Beyond T2 with three-electron density matrices: HPS, (6e, 6o)

The model geometry is Cs, with these bond lengths in Å: P–S 1.93; P–H 1.45. Angle: H–P–S 102°. H is the Coulomb Hamiltonian of 6 electrons in the 6 natural orbitals of a ¹A′ CASSCF/def2-SVP solution, with 13 inner orbitals (11 a′, 2 a″) kept full. This finite model is defined by its integrals in double precision, and its lower bounds say nothing about the continuum.

Orbitals (Cs labels; main atomic weights):
1 (a′): σ(P–H); P 3p 45%, H 1s 32%
2 (a′): σ(P–S, P–H); S 3p 42%, P 3p 37%
3 (a″): π(P–S); S 3p 58%, P 3p 41%
4 (a″): π*(P–S); P 3p 58%, S 3p 41%
5 (a′): σ*(P–S, P–H); P 3p 31%, S 3p 26%, H 1s 17%
6 (a′): σ*(P–S, P–H); P 3p 49%, H 1s 30%

The determinant Φ with occupations |222000⟩ lies at −738.5911 hartree. E is H's lowest singlet eigenvalue, in millihartree (mEh) from there, and −E will be called the correlation energy. How much of the gap that the two-electron conditions leave do the four three-electron conditions close, and which of them matter?

Energy bounds are rounded outwards (lower ones down, upper ones up). The gaps and percentages that follow come from the printed numbers.

⟨H⟩ is linear in the one- and two-electron density matrices (the moments), so its minimum under conditions that every state obeys is a lower bound, here certified in interval arithmetic. The minimizing moments are called the optimum. With annihilators a, occupations n = a†a and their total N, ⟨B†B⟩ ≥ 0 for any linear combination B of monomials aa (D), a†a† (Q) or a†a (G). For aaa (T1) or a†aa (T2), the three-electron terms cancel in ⟨B†B + BB†⟩ ≥ 0. The moments are spin-invariant, and obey the sum rules ⟨X(N − 6)⟩ = ⟨XS_z⟩ = 0 for X = 1 or a†a.

Full CI (95 ¹A′ functions) gives a state Ψ with the leading weights |222000⟩ 0.928, |220200⟩ 0.041, |211110⟩ 0.0062, |112011⟩ 0.0048, |211101⟩ 0.0038, |121110⟩ 0.0036. Ψ proves E ≤ −65.3513 and is numerically exact, so a lower bound's gap to that is its own slack. With two-electron moments alone:
conditions | E ≥ | gap | gap over −E | seconds
DQG | −68.64 | 3.2887 | 5.0% | 0.09
DQG+T1 | −66.262 | 0.9107 | 1.4% | 0.1
DQG+T1+T2 | −65.4651 | 0.1138 | 0.17% | 0.7

T1 and T2 each ask only that a sum of two squares be positive. With three-electron moments as further unknowns, each square can be held positive alone: ⟨B†B⟩ ≥ 0 for B of type aaa (D3) and a†a†a† (Q3), which add up to T1, and a†aa (E3) and a†a†a (F3), which add up to T2. The sum rules, now also with X = a†a†aa, tie the 20 electron triples to the 15 pairs. The unknowns grow from 204 to 1,579, and the new conditions are matrices of these sizes, by spatial symmetry.
operators | a′ | a″
D3, Q3, spin 1/2 | 36 | 34
D3, Q3, spin 3/2 | 8 | 12
E3, F3, spin 1/2 | 112 | 104
E3, F3, spin 3/2 | 44 | 46

Each line below adds some of them to DQG+T1+T2. An eigenvalue is the least value of a condition's mean square over B with coefficients of norm 1, and the last column has those below −10⁻⁵ of the conditions left out, at the optimum found. That optimum is uncertified. Its three-electron moments do not enter ⟨H⟩ and need not be unique, so one violated inequality can sometimes be mended at no cost, even where the whole condition cannot.
added | E ≥ | gap over −E | share of the DQG+T1+T2 gap closed | seconds | eigenvalues
D3 and Q3 | −65.4650 | 0.17% | 0.1% | 6.1 | E3 −0.0014, F3 −0.0015
E3 | −65.3568 | 0.0084% | 95% | 8.3 | Q3 −0.00020, F3 −0.00027
F3 | −65.3586 | 0.011% | 94% | 8.8 | D3 −0.00025, E3 −0.00036
E3 and F3 | −65.3525 | 0.0018% | 99% | 8.1 | –
all four | −65.3525 | 0.0018% | 99% | 8.3 | –

With D3 and Q3, the optimum violates F3, for example on orbitals 1 [σ(P–H)], 2 [σ(P–S, P–H)] and 3 [π(P–S)]. Take B₁ = a†₂↑a†₃↑a₃↓ and B₂ = a†₁↑a†₃↑a₃↓.
rounded mean of | Ψ | optimum
B₁†B₁ = (1−n₂↑)(1−n₃↑)n₃↓ = n₃↓ − n₂↑n₃↓ − n₃↑n₃↓ + n₂↑n₃↑n₃↓ | 0.00152 | 0.00163
B₂†B₂ = (1−n₁↑)(1−n₃↑)n₃↓ | 0.00042 | 0.00029
B₁†B₂ = −(1−n₃↑)n₃↓a†₁↑a₂↑ | −0.00070 | −0.00083
In the last column the cross term's size exceeds the Cauchy–Schwarz limit √(0.00163×0.00029) = 0.00069. For B = B₁ + 2B₂, ⟨B†B⟩ = 0.00163 + 4×0.00029 − 4×0.00083 = −0.00053, against 0.00040 in Ψ. T2 lets this pass, because the optimum's ⟨BB†⟩ is about 0.034, which makes up for it. Imposing this 2×2 block alone gains next to nothing.

The optima can be compared with Ψ. In this selection, n with no arrow counts both spins, and S is an orbital's spin.
rounded mean of | Ψ | all four | DQG+T1+T2 | DQG
n₁ | 1.977 | 1.977 | 1.977 | 1.974
n₂ | 1.974 | 1.974 | 1.973 | 1.972
n₃ | 1.901 | 1.901 | 1.901 | 1.894
n₄ | 0.099 | 0.099 | 0.098 | 0.108
n₅ | 0.027 | 0.027 | 0.028 | 0.028
n₆ | 0.022 | 0.022 | 0.022 | 0.025
a†₄↑a†₄↓a₃↓a₃↑ | −0.198 | −0.198 | −0.198 | −0.207
a†₅↑a†₅↓a₁↓a₁↑ | −0.052 | −0.052 | −0.053 | −0.065
a†₆↑a†₆↓a₂↓a₂↑ | −0.047 | −0.047 | −0.048 | −0.061
S₃·S₄ | −0.008 | −0.008 | −0.008 | −0.007
S₅·S₆ | −0.005 | −0.005 | −0.005 | −0.004

So −65.3525 ≤ E ≤ −65.3513. The three-electron conditions divide the gap by about 0.1138/0.0012 = 95, for 12 times the run time.